20 free fermions in a polyomino of 14 squares

· · A · ·
B C D E ·
F G H I J
K L M N ·

A to N are unit squares. Spinless fermions fill the lowest 20 levels λₙ of the continuum −∇² in their union, which has hard walls. Bound each level and the total energy. How evenly do they spread?

Bounds are rounded outwards (lower ones down, upper ones up). Gaps and percentages come from the printed bounds.

With area 14, the Li–Yau bound on the sum is 2π×20²/14 ≥ 179.5. Cutting the region into rectangles, and freeing each side that isn't entirely wall, lowers every level. A rectangle's levels are π² times the sum of (half-waves/length)² along x and y:

piece | size | hard on | levels/π²
A | 1×1 | left, right, top | 1 + (1/2)² = 5/4; too high: 1 + (3/2)² = 13/4
BCDEFGHIKLMN | 4×3 | left, bottom | (1/8)² + (1/6)² = 25/576; (3/8)² + (1/6)² = 97/576; (1/8)² + (1/2)² = 17/64; (3/8)² + (1/2)² = 25/64; (5/8)² + (1/6)² = 241/576; (5/8)² + (1/2)² = 41/64; (1/8)² + (5/6)² = 409/576; (7/8)² + (1/6)² = 457/576; (3/8)² + (5/6)² = 481/576; (7/8)² + (1/2)² = 65/64; (5/8)² + (5/6)² = 625/576; (9/8)² + (1/6)² = 745/576; (1/8)² + (7/6)² = 793/576; (7/8)² + (5/6)² = 841/576; (3/8)² + (7/6)² = 865/576; (9/8)² + (1/2)² = 97/64; (5/8)² + (7/6)² = 1009/576; (11/8)² + (1/6)² = 1105/576; too high: (9/8)² + (5/6)² = 1129/576
J | 1×1 | right, bottom, top | (1/2)² + 1 = 5/4; too high: (3/2)² + 1 = 13/4

Hard partitions raise every level:

piece | size | levels/π²
A, J | 1×1 | 1 + 1 = 2; too high: 1 + 2² = 5
BCDEFGHIKLMN | 4×3 | (1/4)² + (1/3)² = 25/144; (1/2)² + (1/3)² = 13/36; (1/4)² + (2/3)² = 73/144; (3/4)² + (1/3)² = 97/144; (1/2)² + (2/3)² = 25/36; (3/4)² + (2/3)² = 145/144; (1/4)² + 1 = 17/16; 1 + (1/3)² = 10/9; (1/2)² + 1 = 5/4; 1 + (2/3)² = 13/9; (3/4)² + 1 = 25/16; (5/4)² + (1/3)² = 241/144; (1/4)² + (4/3)² = 265/144; 1 + 1 = 2; (5/4)² + (2/3)² = 289/144; (1/2)² + (4/3)² = 73/36; (3/4)² + (4/3)² = 337/144; (3/2)² + (1/3)² = 85/36; too high: (5/4)² + 1 = 41/16

Crouzeix–Raviart levels μₙ on triangles of diameter at most h give 1/λₙ ≤ 1/μₙ + (0.1893h)² (Liu). This proves λ₂₇ ≥ 30.3, which lets the Lehmann–Goerisch method turn 26 piecewise polynomial Ritz functions into lower bounds. Level by level, there are four lower bounds and two upper ones:

n | ≥ cut | ≥ enclosing 5×4 box | ≥ Liu | ≥ Lehmann | ≤ Ritz | ≤ partitioned
1 | 0.42 | 1.01 | 1.61 | 1.6253 | 1.6254 | 1.72
2 | 1.66 | 2.19 | 3.36 | 3.3865 | 3.3866 | 3.57
3 | 2.62 | 2.86 | 4.69 | 4.7352 | 4.7353 | 5.01
4 | 3.85 | 4.04 | 6.15 | 6.2137 | 6.2138 | 6.65
5 | 4.12 | 4.16 | 6.63 | 6.6876 | 6.6877 | 6.86
6 | 6.32 | 5.94 | 9.14 | 9.2674 | 9.2676 | 9.94
7 | 7.00 | 6.02 | 9.73 | 9.8505 | 9.8506 | 10.49
8 | 7.83 | 6.93 | 10.02 | 10.1421 | 10.1422 | 10.97
9 | 8.24 | 7.13 | 11.73 | 11.8745 | 11.8746 | 12.34
10 | 10.02 | 8.78 | 12.76 | 12.9334 | 12.9336 | 14.26
11 | 10.70 | 9.10 | 13.71 | 13.9125 | 13.9126 | 15.43
12 | 12.33 | 10.26 | 14.65 | 14.8804 | 14.8805 | 16.52
13 | 12.33 | 10.48 | 15.35 | 15.5968 | 15.5970 | 18.17
14 | 12.76 | 11.44 | 16.98 | 17.2244 | 17.2247 | 19.74
15 | 13.58 | 11.86 | 18.13 | 18.3975 | 18.3981 | 19.74
16 | 14.41 | 12.33 | 19.12 | 19.5059 | 19.5065 | 19.74
17 | 14.82 | 13.42 | 19.35 | 19.7391 | 19.7393 | 19.81
18 | 14.95 | 14.82 | 19.60 | 19.9409 | 19.9417 | 20.02
19 | 17.28 | 15.42 | 22.15 | 22.5806 | 22.5832 | 23.10
20 | 18.93 | 15.81 | 22.18 | 22.6882 | 22.6896 | 23.31

Below, bracketing sums the cut and partitioned columns, and the finer Liu row and the last row sum theirs. The other rows are separate runs. Rows with a polynomial degree use Lehmann–Goerisch and Ritz, on meshes that are plain or graded towards the re-entrant corners. Liu's totals are compared with the last upper bound.

method | size | total ≥ | total ≤ | gap/upper | time
bracketing | 3 and 3 pieces | 194 | 278 | 30% | –
Liu, h = 0.50 | 318 edges | 210.7 | – | 19% | 50 ms
Liu, h = 0.13 | 5304 edges | 257.0 | – | 1.6% | 0.6 s
degree 2 | 95 functions | no bound, as Ritz value 26 is 36.07 | 285.6 | – | 7 ms
degree 3 | 226 functions | 240 | 263 | 8.7% | 30 ms
degree 3, graded | 634 functions | 246 | 263 | 6.5% | 0.1 s
degree 5, graded | 2976 functions | 261.1825 | 261.1906 | 0.0031% | 0.4 s

A uniform gas would have 1.43 particles per unit area. The trial determinant has these densities, uncertified:

   ·    · 0.93    ·    ·
1.18 1.48 1.72 1.18    ·
1.52 1.93 1.94 1.86 0.99
1.18 1.47 1.44 1.18    ·